What an optimal T2′ certificate looks like

Example 1: the molecule CH₃NOS (SMILES C=NSO), in 6-31G

The molecule CH₃NOS (SMILES C=NSO). Its nuclei are fixed at these points, in Å:
C 0 −0.516 −1.805
N −0.021 0.441 −0.981
S 0.002 0.615 0.579
O 0.105 −0.86 1.379
H5 −0.015 −0.285 −2.858
H6 0.039 −1.561 −1.511
H7 −0.744 −1.104 1.761
We keep 24 electrons in 38 localized RHF/6-31G orbitals, and freeze 16 core electrons. Filled in Hartree–Fock: 1 = σ(C–N), 2 = π(C–N), 3 = σ(C–H5), 4 = σ(C–H6), 5 = sp(N), 6 = σ(N–S), 7 = sp(S), 8 = p(S), 9 = σ(S–O), 10 = sp(O), 11 = p(O), 12 = σ(O–H7). Empty: 13 = σ*(C–N), 14 = π*(C–N), 15 = σ*(C–H5), 16 = σ*(C–H6), 17 = σ*(N–S), 18 = σ*(S–O), 19 = σ*(O–H7). Outer (empty, and beyond the valence shells): 20–23 = s, px, py, pz on C; 24–27 = s, px, py, pz on N; 28–31 = s, px, py, pz on S; 32–35 = s, px, py, pz on O; 36 = s on H5; 37 = s on H6; 38 = s on H7.

H is the Hamiltonian in these orbitals, defined by its integrals rounded to doubles, and E₀ is its lowest singlet energy, in this finite basis and not the continuum. Energies are in millihartree, measured from the Hartree–Fock energy, rounded to −566.21251 hartree. Hartree–Fock means the solution that our iterations reach, which need not be the lowest. Bounds are proved, rounding errors included, and other numbers are only computed. The bounds are rounded outwards, and the windows between them come from the printed numbers. A solve can stop short of its optimum, usually by under 0.1 millihartree, so two solves of the same program can differ slightly.

A lower bound L comes from a semidefinite program that writes H − L as a sum of squares, plus terms that vanish at this electron number and spin. The P, Q and G conditions supply the squares O†O in which O is a sum of terms a_p a_q (P), of terms a†_p a†_q (Q), or of terms a†_p a_q and a constant (G). The T2′ condition supplies (C + u)†(C + u) + (C + v)(C + v)†, whose three-body parts cancel. Here C is a sum of cubic terms a†_p a_q a_r, and u and v are sums of single annihilators. We use the doublet part of T2′, in which C has spin ½ and is a sum of terms E_pq a_r, where E_pq = a†_p↑ a_q↑ + a†_p↓ a_q↓. The dual program minimizes the energy over one- and two-electron density matrices that give the vanishing terms a zero mean and no allowed square a negative one. No real state need have these relaxed density matrices. A square's mean is a quadratic form in its coefficients, so each condition says that this form's matrix has no negative eigenvalue. To write it, we normal-order the terms with respect to Hartree–Fock, and count distinct products of spin-orbital operators as orthonormal.

An upper bound comes from a trial state, for which we try two or more choices of orbitals and starting point, suggested by a rough solve with T2′, and keep the most promising. Apart from the bound, we compute the state's second-order perturbation correction, from a random sample of its terms if there are too many to sum. After the rough solve, each solve starts near the trial state's density matrices or from an earlier solution, so a relaxed value that hardly affects the lower bound can stay too close to the trial state's.

A selected-CI trial state of about 1 million determinants in localized orbitals gives E₀ ≤ −403.2, and second-order perturbation theory would lower its energy by 15.7. P, Q and G give E₀ ≥ −552.8, so the window between the bounds is 149.6 wide. Adding T2′ gives E₀ ≥ −423.1, a window of 19.9.

Where the energy is. The pair energy of two occupied orbitals is the mean of the terms of H that move an electron from each into the empty orbitals.
pair (a selection) | in the trial state | relaxed, with P, Q and G | relaxed, with T2′ too
1,2: σ(C–N), π(C–N) | −21.1 | −26.9 | −22.0
2,2: π(C–N), π(C–N) | −27.4 | −31.1 | −27.7
3,3: σ(C–H5), σ(C–H5) | −17.9 | −24.4 | −18.6
4,4: σ(C–H6), σ(C–H6) | −18.0 | −24.6 | −18.7
5,5: sp(N), sp(N) | −11.6 | −18.3 | −12.6
9,9: σ(S–O), σ(S–O) | −17.1 | −21.2 | −17.6
9,11: σ(S–O), p(O) | −16.3 | −20.4 | −17.6
12,12: σ(O–H7), σ(O–H7) | −19.0 | −24.2 | −19.6

Where the slack is. The certificate isn't unique, since a conserved quantity such as N̂ times an annihilator can be moved between C and u and v. We move all of those out of C, which makes its coefficients traceless. A block's weight is the sum of its squared coefficients, its rank counts its orthogonal squares that weigh over 1 millihartree, and its slack is the mean of its squares in the trial state. The slacks add up to the window, apart from rounding. A spin multiplet of squares counts once in the rank, and in full in the weight. With T2′, the ranks can depend on how many squares our solver starts with, and need not be what the optimum requires. With P, Q and G alone:
block | rank | weight | slack
singlet P | 319 | 15000 | 12.15
triplet P | 230 | 32000 | 11.92
singlet Q | 44 | 3600 | 11.81
triplet Q | 13 | 1300 | 3.44
singlet G | 315 | 46000 | 85.48
triplet G | 187 | 19000 | 24.76
With T2′:
block | rank | weight | slack
singlet P | 112 | 6600 | 0.22
triplet P | 78 | 4400 | 0.02
singlet Q | 6 | 620 | 0.17
triplet Q | 0 | under 1 | 0.00
singlet G | 24 | 3600 | 2.87
triplet G | 15 | 350 | 0.01
T2′ | 41 | 55000 | 16.58

Dressed annihilators. The Hartree–Fock state is annihilated by a_s if s is empty and by a†_s if s is filled. So call a_s the leading term of s, in u if s is empty and in v if it is filled. Let Z be the Gram matrix of the T2′ squares' coefficients, shared equally between the two spins, and let W be its block on the leading terms. Column s of Z W⁻¹ defines a square τ_s with the coefficient 1 on the leading term of s and 0 on the other leading terms. With no repulsion, W could be f − μ on the empty orbitals and μ − f on the filled ones, for the Fock matrix f and a Fermi level μ. The table compares them, for the valence orbitals and one outer orbital of each type. It then gives, in thousandths, the trial state's mean of the leading term's square alone (n_s or 1 − n_s, for one spin), its mean of τ_s, and the mean of τ_s at the relaxed density matrices of P, Q and G, where a negative value is a violation. We start the solver with each W_ss near |f_ss − μ|. We stop it once the bound has settled, so a W_ss that hardly affects the bound can still be well off its optimal value.
orbital (a selection) | f_ss | W_ss | leading term alone | τ_s | τ_s, relaxed
1 σ(C–N) | −1081 | 713 | 11.2 | 0.69 | −9.6
2 π(C–N) | −492 | 226 | 43.2 | 1.31 | −11.5
3 σ(C–H5) | −721 | 426 | 13.0 | 0.74 | −8.3
4 σ(C–H6) | −728 | 426 | 13.1 | 0.76 | −8.2
5 sp(N) | −556 | 235 | 16.6 | 1.91 | −10.7
6 σ(N–S) | −964 | 634 | 13.9 | 0.81 | −9.3
7 sp(S) | −729 | 446 | 9.7 | 0.80 | −10.2
8 p(S) | −428 | 168 | 13.4 | 1.90 | −6.2
9 σ(S–O) | −880 | 559 | 18.0 | 0.99 | −8.4
10 sp(O) | −790 | 430 | 8.8 | 0.87 | −4.3
11 p(O) | −540 | 209 | 11.7 | 1.08 | −3.1
12 σ(O–H7) | −1006 | 673 | 12.7 | 0.55 | −5.1
13 σ*(C–N) | 843 | 659 | 10.6 | 0.59 | −7.2
14 π*(C–N) | 201 | 95 | 46.4 | 2.64 | −20.5
15 σ*(C–H5) | 629 | 496 | 10.1 | 0.43 | −4.0
16 σ*(C–H6) | 624 | 492 | 10.8 | 0.52 | −4.8
17 σ*(N–S) | 390 | 262 | 19.1 | 1.40 | −14.1
18 σ*(S–O) | 274 | 162 | 26.4 | 2.00 | −16.5
19 σ*(O–H7) | 527 | 382 | 11.7 | 0.55 | −1.9
20 outer s(C) | 967 | 850 | 1.2 | 0.16 | −0.7
21 outer px(C) | 743 | 612 | 2.4 | 0.23 | −0.7
24 outer s(N) | 1477 | 1299 | 2.0 | 0.19 | −0.9
25 outer px(N) | 1014 | 847 | 3.2 | 0.27 | −1.8
28 outer s(S) | 489 | 408 | 3.1 | 0.36 | −0.8
29 outer px(S) | 521 | 453 | 4.1 | 0.29 | −1.2
32 outer s(O) | 1640 | 1451 | 3.2 | 0.20 | −1.0
33 outer px(O) | 1261 | 1092 | 4.6 | 0.27 | −1.5
36 outer s(H5) | 841 | 723 | 1.1 | 0.12 | 0.1

Off the diagonal:
orbitals (a selection) | f_st | W_st
10,12 (occupied) | −253 | 228
9,10 (occupied) | −236 | 202
9,12 (occupied) | −211 | 177
6,7 (occupied) | −195 | 171
15,36 (empty) | 402 | 339
16,37 (empty) | 391 | 331
19,38 (empty) | 384 | 325
13,23 (empty) | −182 | −149

Double excitations. If the state has the amplitude t on the excitation i↑ j↓ → a↑ b↓, then to first order τ_a needs the term −t E_bj a_i and τ_i the term t E_jb a_a, in order to vanish on it. First-order perturbation theory with the diagonal of f gives t = −(ai|bj)/Δ, where Δ = f_aa + f_bb − f_ii − f_jj. The trial state's counterpart is ⟨a†_a↑ a†_b↓ a_j↓ a_i↑⟩.
i,j → a,b (a selection) | (ai|bj) | Δ | first-order t | trial state | coefficient in τ_a | in τ_i
1,1 → 13,13: σ(C–N), σ(C–N) → σ*(C–N), σ*(C–N) | 161 | 3848 | −0.042 | −0.048 | 0.047 | −0.047
1,2 → 13,14: σ(C–N), π(C–N) → σ*(C–N), π*(C–N) | 121 | 2617 | −0.046 | −0.046 | 0.049 | −0.048
2,2 → 14,14: π(C–N), π(C–N) → π*(C–N), π*(C–N) | 154 | 1386 | −0.111 | −0.157 | 0.153 | −0.169
2,6 → 14,17: π(C–N), σ(N–S) → π*(C–N), σ*(N–S) | −59 | 2047 | 0.029 | 0.024 | −0.024 | 0.028
2,8 → 14,14: π(C–N), p(S) → π*(C–N), π*(C–N) | −9 | 1322 | 0.007 | 0.034 | −0.046 | 0.031
3,3 → 15,15: σ(C–H5), σ(C–H5) → σ*(C–H5), σ*(C–H5) | 158 | 2700 | −0.059 | −0.079 | 0.071 | −0.064
4,4 → 16,16: σ(C–H6), σ(C–H6) → σ*(C–H6), σ*(C–H6) | 157 | 2704 | −0.058 | −0.079 | 0.070 | −0.066
4,4 → 37,37: σ(C–H6), σ(C–H6) → outer s(H6), outer s(H6) | 73 | 3140 | −0.023 | −0.025 | 0.024 | −0.020
5,5 → 18,18: sp(N), sp(N) → σ*(S–O), σ*(S–O) | 35 | 1660 | −0.021 | −0.026 | 0.030 | −0.031
5,5 → 26,26: sp(N), sp(N) → outer py(N), outer py(N) | 85 | 3288 | −0.026 | −0.030 | 0.033 | −0.017
6,5 → 17,18: σ(N–S), sp(N) → σ*(N–S), σ*(S–O) | 48 | 2184 | −0.022 | −0.026 | 0.024 | −0.026
6,6 → 17,17: σ(N–S), σ(N–S) → σ*(N–S), σ*(N–S) | 144 | 2708 | −0.053 | −0.065 | 0.060 | −0.067
7,7 → 18,18: sp(S), sp(S) → σ*(S–O), σ*(S–O) | 64 | 2006 | −0.032 | −0.044 | 0.044 | −0.054
8,8 → 14,14: p(S), p(S) → π*(C–N), π*(C–N) | 26 | 1258 | −0.021 | −0.028 | 0.036 | −0.039
8,8 → 29,29: p(S), p(S) → outer px(S), outer px(S) | 57 | 1898 | −0.030 | −0.035 | 0.037 | −0.017
9,9 → 18,18: σ(S–O), σ(S–O) → σ*(S–O), σ*(S–O) | 138 | 2308 | −0.060 | −0.077 | 0.058 | −0.086
10,10 → 33,33: sp(O), sp(O) → outer px(O), outer px(O) | 82 | 4102 | −0.020 | −0.024 | 0.025 | −0.022
11,11 → 35,35: p(O), p(O) → outer pz(O), outer pz(O) | 109 | 3608 | −0.030 | −0.034 | 0.035 | −0.023
12,12 → 19,19: σ(O–H7), σ(O–H7) → σ*(O–H7), σ*(O–H7) | 180 | 3066 | −0.059 | −0.075 | 0.062 | −0.070

Other terms. These are the largest coefficients of E_pq a_r in some of the τ_s. Before each we give the integral (sr|pq), to which its product with a†_s contributes.

τ_2, led by π(C–N):
p,q,r | (sr|pq) | coefficient
21,21,14: outer px(C), outer px(C), π*(C–N) | 91 | −0.23
4,4,14: σ(C–H6), σ(C–H6), π*(C–N) | 103 | −0.19
3,3,14: σ(C–H5), σ(C–H5), π*(C–N) | 101 | −0.18
15,15,14: σ*(C–H5), σ*(C–H5), π*(C–N) | 93 | −0.18
16,16,14: σ*(C–H6), σ*(C–H6), π*(C–N) | 93 | −0.18
2,14,14: π(C–N), π*(C–N), π*(C–N) | 154 | −0.17
5,5,14: sp(N), sp(N), π*(C–N) | −156 | 0.16
20,20,14: outer s(C), outer s(C), π*(C–N) | 69 | −0.16

τ_8, led by p(S):
p,q,r | (sr|pq) | coefficient
29,29,8: outer px(S), outer px(S), p(S) | 359 | −0.20
28,28,8: outer s(S), outer s(S), p(S) | 349 | −0.18
7,7,8: sp(S), sp(S), p(S) | 466 | −0.18
21,21,14: outer px(C), outer px(C), π*(C–N) | −50 | 0.16
7,7,14: sp(S), sp(S), π*(C–N) | 61 | −0.14
3,3,14: σ(C–H5), σ(C–H5), π*(C–N) | −55 | 0.14
30,30,8: outer py(S), outer py(S), p(S) | 319 | −0.14
15,15,14: σ*(C–H5), σ*(C–H5), π*(C–N) | −53 | 0.13

τ_9, led by σ(S–O):
p,q,r | (sr|pq) | coefficient
10,10,18: sp(O), sp(O), σ*(S–O) | −179 | 0.16
11,11,18: p(O), p(O), σ*(S–O) | −171 | 0.14
12,12,18: σ(O–H7), σ(O–H7), σ*(S–O) | −155 | 0.13
19,19,18: σ*(O–H7), σ*(O–H7), σ*(S–O) | −126 | 0.13
34,34,18: outer py(O), outer py(O), σ*(S–O) | −136 | 0.12
35,35,18: outer pz(O), outer pz(O), σ*(S–O) | −136 | 0.12
33,33,18: outer px(O), outer px(O), σ*(S–O) | −118 | 0.11
32,32,18: outer s(O), outer s(O), σ*(S–O) | −110 | 0.11

How the squares rebuild H. The term a†_s↑ a†_p↓ a_q↓ a_r↑ has the coefficient (sr|pq) in H. The T2′ squares supply it through products of a cubic term with a single operator from u or v, which can carry any of the four indices, and through products of two cubic terms. Up to rounding, the parts in each row add up to the integral.
integral (a selection) | value | single s | single r | single p | single q | two cubic terms | P | Q and G
(1,13|1,13) | 161 | 32 | 34 | 32 | 34 | −2 | 2 | 29
(1,13|14,25) | −73 | −18 | −18 | 0 | −17 | −3 | 0 | −17
(2,8|2,14) | −33 | −5 | −4 | −8 | −6 | −5 | 0 | −5
(2,14|25,14) | −81 | −17 | −1 | −27 | 2 | −17 | 0 | −21
(7,8|7,8) | 89 | 13 | 4 | 13 | 4 | 0 | 0 | 55
(7,8|28,29) | 56 | 31 | 10 | 2 | 5 | 7 | 0 | 0
(9,10|19,10) | −28 | 0 | −8 | −12 | −8 | 1 | 0 | 0
(10,11|10,11) | 95 | 15 | 8 | 15 | 8 | 0 | 0 | 48
(10,11|32,35) | 59 | 18 | 12 | 8 | 14 | 6 | 0 | 0
(12,19|12,19) | 180 | 42 | 31 | 42 | 31 | −5 | 10 | 28
(15,36|15,36) | 83 | −5 | −14 | −5 | −14 | −5 | 125 | 1
(19,38|19,38) | 97 | −4 | 6 | −4 | 6 | −10 | 100 | 2

Example 2: methanesulfenic acid with its C–S bond stretched to 3.10 Å, in 6-31G

The definitions and methods carry over from above, with every symbol now referring to this example.

Methanesulfenic acid (CH₄OS, SMILES CSO), with its C–S bond stretched from 1.82 to 3.10 Å. Its nuclei are fixed at these points, in Å:
C 0.003 0.97 −2.168
S 0.009 −0.798 0.378
O −0.115 0.365 1.553
H4 −0.885 1.594 −2.165
H5 −0.019 0.285 −3.008
H6 0.903 1.578 −2.203
H7 0.756 0.568 1.911
We keep 20 electrons in 32 localized RHF/6-31G orbitals, and freeze 14 core electrons. Filled in Hartree–Fock: 1 = σ(C–S), 2 = σ(C–H4), 3 = σ(C–H5), 4 = σ(C–H6), 5 = s(S), 6 = p(S), 7 = σ(S–O), 8 = sp(O), 9 = p(O), 10 = σ(O–H7). Empty: 11 = σ*(C–S), 12 = σ*(C–H4), 13 = σ*(C–H5), 14 = σ*(C–H6), 15 = σ*(S–O), 16 = σ*(O–H7). Outer (empty, and beyond the valence shells): 17–20 = s, px, py, pz on C; 21–24 = s, px, py, pz on S; 25–28 = s, px, py, pz on O; 29 = s on H4; 30 = s on H5; 31 = s on H6; 32 = s on H7.

Energies are in millihartree, measured from the Hartree–Fock energy, rounded to −512.30220 hartree.

A selected-CI trial state of about 1 million determinants in localized orbitals gives E₀ ≤ −357.9, and second-order perturbation theory would lower its energy by 5.4. P, Q and G give E₀ ≥ −447.4, so the window between the bounds is 89.5 wide. Adding T2′ gives E₀ ≥ −367.3, a window of 9.4.

Where the energy is.
pair (a selection) | in the trial state | relaxed, with P, Q and G | relaxed, with T2′ too
1,1: σ(C–S), σ(C–S) | −48.5 | −47.3 | −47.8
3,3: σ(C–H5), σ(C–H5) | −18.0 | −23.1 | −18.5
4,4: σ(C–H6), σ(C–H6) | −18.1 | −23.1 | −18.5
7,7: σ(S–O), σ(S–O) | −17.8 | −21.3 | −18.2
7,9: σ(S–O), p(O) | −17.2 | −19.9 | −17.7
8,8: sp(O), sp(O) | −10.2 | −15.3 | −10.6
9,10: p(O), σ(O–H7) | −13.4 | −16.3 | −13.9
10,10: σ(O–H7), σ(O–H7) | −19.4 | −24.4 | −19.8

Where the slack is. With P, Q and G alone:
block | rank | weight | slack
singlet P | 220 | 13000 | 8.70
triplet P | 167 | 27000 | 8.79
singlet Q | 31 | 2900 | 7.83
triplet Q | 9 | 680 | 1.34
singlet G | 197 | 34000 | 46.52
triplet G | 123 | 16000 | 16.23
With T2′:
block | rank | weight | slack
singlet P | 79 | 5400 | 0.12
triplet P | 46 | 2800 | 0.01
singlet Q | 9 | 860 | 0.18
triplet Q | 0 | under 1 | 0.00
singlet G | 28 | 3100 | 1.27
triplet G | 9 | 230 | 0.00
T2′ | 36 | 45000 | 7.77

Dressed annihilators. Here W is nearly singular, so in forming the τ_s we don't count the leading terms of 6 and 11.
orbital (a selection) | f_ss | W_ss | leading term alone | τ_s | τ_s, relaxed
1 σ(C–S) | −348 | 84 | 201.3 | 2.95 | −15.7
2 σ(C–H4) | −732 | 321 | 14.3 | 0.46 | −6.9
3 σ(C–H5) | −734 | 323 | 14.3 | 0.47 | −6.9
4 σ(C–H6) | −733 | 322 | 14.4 | 0.46 | −6.9
5 s(S) | −782 | 411 | 11.7 | 0.56 | −9.2
6 p(S) | −373 | 38 | 7.3 | – | –
7 σ(S–O) | −861 | 493 | 20.7 | 0.67 | −8.4
8 sp(O) | −769 | 354 | 9.4 | 0.59 | −6.5
9 p(O) | −515 | 143 | 40.1 | 2.04 | −12.7
10 σ(O–H7) | −990 | 610 | 13.2 | 0.34 | −5.5
11 σ*(C–S) | 12 | 27 | 225.3 | – | –
12 σ*(C–H4) | 575 | 527 | 12.4 | 0.27 | −3.8
13 σ*(C–H5) | 575 | 528 | 12.3 | 0.27 | −3.8
14 σ*(C–H6) | 571 | 524 | 12.6 | 0.28 | −3.8
15 σ*(S–O) | 277 | 186 | 24.4 | 0.89 | −10.5
16 σ*(O–H7) | 544 | 420 | 12.2 | 0.33 | −2.5
17 outer s(C) | 1127 | 1051 | 1.3 | 0.09 | −0.4
18 outer px(C) | 728 | 697 | 1.9 | 0.14 | −0.8
21 outer s(S) | 530 | 466 | 3.8 | 0.23 | −1.1
22 outer px(S) | 559 | 517 | 5.4 | 0.22 | −1.7
25 outer s(O) | 1645 | 1478 | 3.2 | 0.11 | −1.0
26 outer px(O) | 1281 | 1133 | 4.7 | 0.16 | −1.6
29 outer s(H4) | 849 | 781 | 1.4 | 0.09 | −0.1

Off the diagonal:
orbitals (a selection) | f_st | W_st
8,10 (occupied) | −253 | 229
7,8 (occupied) | −234 | 200
7,10 (occupied) | −216 | 183
5,7 (occupied) | −185 | 156
13,30 (empty) | 391 | 333
14,31 (empty) | 390 | 330
16,32 (empty) | 383 | 323
16,25 (empty) | −159 | −131

Double excitations.
i,j → a,b (a selection) | (ai|bj) | Δ | first-order t | trial state | coefficient in τ_a | in τ_i
1,1 → 11,11: σ(C–S), σ(C–S) → σ*(C–S), σ*(C–S) | 137 | 720 | −0.190 | −0.333 | – | −0.406
1,5 → 11,11: σ(C–S), s(S) → σ*(C–S), σ*(C–S) | −6 | 1154 | 0.005 | 0.034 | – | 0.023
1,9 → 11,11: σ(C–S), p(O) → σ*(C–S), σ*(C–S) | −22 | 887 | 0.025 | 0.105 | – | 0.090
2,2 → 12,12: σ(C–H4), σ(C–H4) → σ*(C–H4), σ*(C–H4) | 158 | 2614 | −0.060 | −0.081 | 0.073 | −0.064
2,2 → 29,29: σ(C–H4), σ(C–H4) → outer s(H4), outer s(H4) | 71 | 3162 | −0.022 | −0.026 | 0.024 | −0.018
3,3 → 30,30: σ(C–H5), σ(C–H5) → outer s(H5), outer s(H5) | 72 | 3160 | −0.023 | −0.026 | 0.024 | −0.018
4,4 → 14,14: σ(C–H6), σ(C–H6) → σ*(C–H6), σ*(C–H6) | 158 | 2608 | −0.061 | −0.082 | 0.073 | −0.065
4,4 → 31,31: σ(C–H6), σ(C–H6) → outer s(H6), outer s(H6) | 72 | 3154 | −0.023 | −0.026 | 0.025 | −0.018
5,5 → 15,15: s(S), s(S) → σ*(S–O), σ*(S–O) | 63 | 2118 | −0.030 | −0.041 | 0.042 | −0.052
6,6 → 15,15: p(S), p(S) → σ*(S–O), σ*(S–O) | 23 | 1300 | −0.018 | −0.027 | 0.034 | –
6,6 → 22,22: p(S), p(S) → outer px(S), outer px(S) | 65 | 1864 | −0.035 | −0.043 | 0.044 | –
7,7 → 15,15: σ(S–O), σ(S–O) → σ*(S–O), σ*(S–O) | 153 | 2276 | −0.067 | −0.085 | 0.078 | −0.095
9,7 → 11,15: p(O), σ(S–O) → σ*(C–S), σ*(S–O) | −42 | 1665 | 0.025 | 0.028 | – | 0.040
9,9 → 11,11: p(O), p(O) → σ*(C–S), σ*(C–S) | 27 | 1054 | −0.026 | −0.042 | – | −0.071
10,10 → 16,16: σ(O–H7), σ(O–H7) → σ*(O–H7), σ*(O–H7) | 181 | 3068 | −0.059 | −0.076 | 0.064 | −0.071

Other terms.

τ_1, led by σ(C–S):
p,q,r | (sr|pq) | coefficient
2,2,11: σ(C–H4), σ(C–H4), σ*(C–S) | 139 | −0.56
4,4,11: σ(C–H6), σ(C–H6), σ*(C–S) | 139 | −0.56
3,3,11: σ(C–H5), σ(C–H5), σ*(C–S) | 138 | −0.56
12,12,11: σ*(C–H4), σ*(C–H4), σ*(C–S) | 133 | −0.55
14,14,11: σ*(C–H6), σ*(C–H6), σ*(C–S) | 133 | −0.55
13,13,11: σ*(C–H5), σ*(C–H5), σ*(C–S) | 132 | −0.55
5,5,11: s(S), s(S), σ*(C–S) | −134 | 0.53
20,20,11: outer pz(C), outer pz(C), σ*(C–S) | 122 | −0.52

τ_9, led by p(O):
p,q,r | (sr|pq) | coefficient
10,10,9: σ(O–H7), σ(O–H7), p(O) | 636 | −0.30
8,8,11: sp(O), sp(O), σ*(C–S) | 101 | −0.30
8,8,9: sp(O), sp(O), p(O) | 704 | −0.30
3,3,11: σ(C–H5), σ(C–H5), σ*(C–S) | −42 | 0.27
4,4,11: σ(C–H6), σ(C–H6), σ*(C–S) | −41 | 0.27
2,2,11: σ(C–H4), σ(C–H4), σ*(C–S) | −40 | 0.27
10,10,11: σ(O–H7), σ(O–H7), σ*(C–S) | 87 | −0.27
13,13,11: σ*(C–H5), σ*(C–H5), σ*(C–S) | −40 | 0.27

How the squares rebuild H.
integral (a selection) | value | single s | single r | single p | single q | two cubic terms | P | Q and G
(4,14|4,14) | 158 | 20 | 43 | 20 | 43 | −2 | 15 | 20
(4,31|14,31) | −74 | −9 | −28 | 0 | −27 | 2 | −11 | −1
(5,6|5,6) | 100 | 8 | 3 | 8 | 3 | 2 | 0 | 77
(5,6|21,22) | 61 | 31 | 5 | 5 | 8 | 11 | 0 | 0
(8,9|8,9) | 95 | 14 | 3 | 14 | 3 | −1 | 0 | 59
(10,16|10,16) | 181 | 38 | 34 | 38 | 34 | −3 | 10 | 29
(10,32|16,32) | −68 | −14 | −20 | 1 | −25 | 3 | −14 | 0
(12,29|12,29) | 86 | −5 | −1 | −5 | −1 | −13 | 112 | 0
(16,32|16,32) | 96 | −5 | 9 | −5 | 9 | −10 | 97 | 2

Example 3: thionyl imide with its N–S–O angle at 180°, in 6-31G

The definitions and methods carry over from above, with every symbol now referring to this example.

Thionyl imide (HNOS, SMILES N=S=O), with its N–S–O angle set to 180°. Its nuclei are fixed at these points, in Å:
N −0.137 −1.482 0
S 0.032 0.031 0
O 0.192 1.462 0
H −1.091 −1.81 0
We keep 18 electrons in 26 localized RHF/6-31G orbitals, and freeze 14 core electrons. Filled in Hartree–Fock: 1 = sp(N), 2 = σ(N–S), 3 = πz(N–S), 4 = σ(N–H), 5 = p(S), 6 = σ(S–O), 7 = πz(S–O), 8 = s(O), 9 = p(O). Empty: 10 = σ*(N–S), 11 = πz*(N–S–O), 12 = σ*(N–H), 13 = σ*(S–O). Outer (empty, and beyond the valence shells): 14–17 = s, px, py, pz on N; 18–21 = s, px, py, pz on S; 22–25 = s, px, py, pz on O; 26 = s on H.

Energies are in millihartree, measured from the Hartree–Fock energy, rounded to −526.90507 hartree.

A selected-CI trial state of about 1 million determinants in natural orbitals gives E₀ ≤ −361.9, and second-order perturbation theory would lower its energy by 12.9. P, Q and G give E₀ ≥ −503.2, so the window between the bounds is 141.3 wide. Adding T2′ gives E₀ ≥ −382.1, a window of 20.2.

Where the energy is.
pair (a selection) | in the trial state | relaxed, with P, Q and G | relaxed, with T2′ too
1,1: sp(N), sp(N) | −7.1 | −14.8 | −8.3
1,3: sp(N), πz(N–S) | −9.3 | −13.4 | −10.3
2,3: σ(N–S), πz(N–S) | −10.2 | −16.9 | −11.5
3,3: πz(N–S), πz(N–S) | −18.0 | −21.7 | −18.7
4,4: σ(N–H), σ(N–H) | −15.2 | −23.3 | −16.6
6,7: σ(S–O), πz(S–O) | −13.6 | −20.4 | −15.1
7,7: πz(S–O), πz(S–O) | −16.1 | −19.8 | −16.6
7,8: πz(S–O), s(O) | −11.6 | −17.1 | −12.9

Where the slack is. With P, Q and G alone:
block | rank | weight | slack
singlet P | 143 | 9600 | 12.31
triplet P | 100 | 21000 | 10.59
singlet Q | 34 | 3400 | 15.88
triplet Q | 14 | 1800 | 5.59
singlet G | 162 | 29000 | 73.82
triplet G | 99 | 12000 | 23.10
With T2′:
block | rank | weight | slack
singlet P | 63 | 3900 | 0.25
triplet P | 38 | 1900 | 0.02
singlet Q | 10 | 930 | 0.45
triplet Q | 1 | 17 | 0.01
singlet G | 26 | 3600 | 3.33
triplet G | 5 | 120 | 0.01
T2′ | 31 | 36000 | 16.09

Dressed annihilators. Here W is nearly singular, so in forming the τ_s we don't count the leading terms of 5 and 10.
orbital (a selection) | f_ss | W_ss | leading term alone | τ_s | τ_s, relaxed
1 sp(N) | −674 | 258 | 131.2 | 2.90 | −29.3
2 σ(N–S) | −1083 | 637 | 12.8 | 1.03 | −13.5
3 πz(N–S) | −525 | 181 | 53.7 | 2.73 | −22.0
4 σ(N–H) | −927 | 531 | 39.0 | 0.93 | −12.1
5 p(S) | −467 | 120 | 354.0 | – | –
6 σ(S–O) | −1079 | 644 | 14.3 | 1.07 | −10.4
7 πz(S–O) | −561 | 192 | 41.2 | 2.57 | −19.1
8 s(O) | −1042 | 547 | 9.6 | 1.03 | −10.8
9 p(O) | −556 | 142 | 263.4 | 3.35 | −31.6
10 σ*(N–S) | 382 | 293 | 350.4 | – | –
11 πz*(N–S–O) | 48 | 34 | 101.0 | 9.24 | −21.8
12 σ*(N–H) | 522 | 432 | 37.7 | 0.80 | −6.5
13 σ*(S–O) | 459 | 361 | 300.9 | 1.62 | −25.0
14 outer s(N) | 1473 | 1323 | 2.8 | 0.22 | −0.6
15 outer px(N) | 1044 | 929 | 4.2 | 0.28 | −1.7
18 outer s(S) | 375 | 341 | 81.3 | 0.88 | −5.5
19 outer px(S) | 479 | 437 | 2.8 | 0.44 | −1.8
22 outer s(O) | 1837 | 1656 | 4.2 | 0.26 | −1.1
23 outer px(O) | 1218 | 1051 | 5.3 | 0.36 | −2.6
26 outer s(H) | 864 | 791 | 3.9 | 0.21 | −0.4

Off the diagonal:
orbitals (a selection) | f_st | W_st
6,8 (occupied) | −364 | 288
1,2 (occupied) | −207 | 161
1,4 (occupied) | −201 | 165
2,4 (occupied) | −152 | 123
12,26 (empty) | 389 | 320
10,13 (empty) | 294 | 259
14,22 (empty) | −171 | −159
13,24 (empty) | −160 | −96

Double excitations.
i,j → a,b (a selection) | (ai|bj) | Δ | first-order t | trial state | coefficient in τ_a | in τ_i
1,1 → 11,11: sp(N), sp(N) → πz*(N–S–O), πz*(N–S–O) | 33 | 1444 | −0.023 | −0.024 | 0.048 | −0.034
2,3 → 10,11: σ(N–S), πz(N–S) → σ*(N–S), πz*(N–S–O) | 93 | 2038 | −0.046 | −0.024 | – | −0.059
3,3 → 11,11: πz(N–S), πz(N–S) → πz*(N–S–O), πz*(N–S–O) | 121 | 1146 | −0.106 | −0.117 | 0.084 | −0.157
3,4 → 11,12: πz(N–S), σ(N–H) → πz*(N–S–O), σ*(N–H) | 54 | 2022 | −0.027 | −0.021 | 0.020 | −0.028
3,9 → 11,10: πz(N–S), p(O) → πz*(N–S–O), σ*(N–S) | 3 | 1511 | −0.002 | −0.027 | −0.001 | −0.005
4,4 → 12,12: σ(N–H), σ(N–H) → σ*(N–H), σ*(N–H) | 170 | 2898 | −0.059 | −0.064 | 0.066 | −0.067
5,3 → 10,11: p(S), πz(N–S) → σ*(N–S), πz*(N–S–O) | −1 | 1422 | 0.001 | 0.031 | – | –
6,6 → 13,13: σ(S–O), σ(S–O) → σ*(S–O), σ*(S–O) | 151 | 3076 | −0.049 | −0.019 | 0.029 | −0.056
6,7 → 13,11: σ(S–O), πz(S–O) → σ*(S–O), πz*(N–S–O) | −96 | 2147 | 0.045 | 0.023 | −0.012 | 0.061
7,1 → 11,13: πz(S–O), sp(N) → πz*(N–S–O), σ*(S–O) | −21 | 1742 | 0.012 | 0.024 | −0.020 | 0.021
7,3 → 11,11: πz(S–O), πz(N–S) → πz*(N–S–O), πz*(N–S–O) | −18 | 1182 | 0.015 | 0.053 | −0.025 | 0.030
7,7 → 11,11: πz(S–O), πz(S–O) → πz*(N–S–O), πz*(N–S–O) | 104 | 1218 | −0.085 | −0.085 | 0.066 | −0.119
7,7 → 25,11: πz(S–O), πz(S–O) → outer pz(O), πz*(N–S–O) | −66 | 2391 | 0.028 | 0.024 | −0.025 | 0.041
7,7 → 25,25: πz(S–O), πz(S–O) → outer pz(O), outer pz(O) | 114 | 3564 | −0.032 | −0.028 | 0.037 | −0.021
9,9 → 23,23: p(O), p(O) → outer px(O), outer px(O) | 148 | 3548 | −0.042 | −0.019 | 0.049 | −0.026

Other terms.

τ_9, led by p(O):
p,q,r | (sr|pq) | coefficient
8,9,8: s(O), p(O), s(O) | 143 | −0.31
8,8,9: s(O), s(O), p(O) | 751 | −0.29
23,23,9: outer px(O), outer px(O), p(O) | 648 | −0.24
9,9,9: p(O), p(O), p(O) | 800 | −0.23
22,22,9: outer s(O), outer s(O), p(O) | 595 | −0.19
25,25,9: outer pz(O), outer pz(O), p(O) | 595 | −0.16
24,24,9: outer py(O), outer py(O), p(O) | 556 | −0.15
8,8,5: s(O), s(O), p(S) | −5 | 0.15

τ_13, led by σ*(S–O):
p,q,r | (sr|pq) | coefficient
6,6,13: σ(S–O), σ(S–O), σ*(S–O) | 618 | 0.09
2,2,10: σ(N–S), σ(N–S), σ*(N–S) | 31 | 0.09
2,2,2: σ(N–S), σ(N–S), σ(N–S) | −41 | −0.08
9,9,10: p(O), p(O), σ*(N–S) | −33 | −0.07
23,23,10: outer px(O), outer px(O), σ*(N–S) | −25 | −0.07
9,9,13: p(O), p(O), σ*(S–O) | 598 | 0.06
6,6,6: σ(S–O), σ(S–O), σ(S–O) | −62 | 0.06
8,8,10: s(O), s(O), σ*(N–S) | −43 | −0.06

How the squares rebuild H.
integral (a selection) | value | single s | single r | single p | single q | two cubic terms | P | Q and G
(4,12|4,12) | 170 | 33 | 35 | 33 | 35 | −7 | 14 | 27
(6,13|6,13) | 151 | 39 | 16 | 39 | 16 | 6 | 0 | 34
(6,13|24,13) | 73 | 20 | −6 | 20 | 5 | 5 | 0 | 30
(7,8|7,8) | 109 | 4 | 34 | 4 | 34 | −1 | 0 | 32
(7,8|11,8) | 59 | 1 | 23 | 2 | 23 | 3 | 0 | 7
(7,8|22,25) | 80 | 20 | 13 | 39 | −2 | 9 | 0 | 0
(8,9|8,9) | 143 | 52 | 3 | 52 | 3 | 2 | 0 | 30
(8,9|22,23) | 90 | 41 | 10 | 5 | 22 | 10 | 1 | 0
(9,23|13,24) | 78 | 4 | 27 | 2 | 26 | 1 | 0 | 17
(12,26|12,26) | 91 | −3 | −12 | −3 | −12 | −7 | 125 | 3
(13,24|13,24) | 82 | 3 | 30 | 3 | 30 | −1 | 7 | 10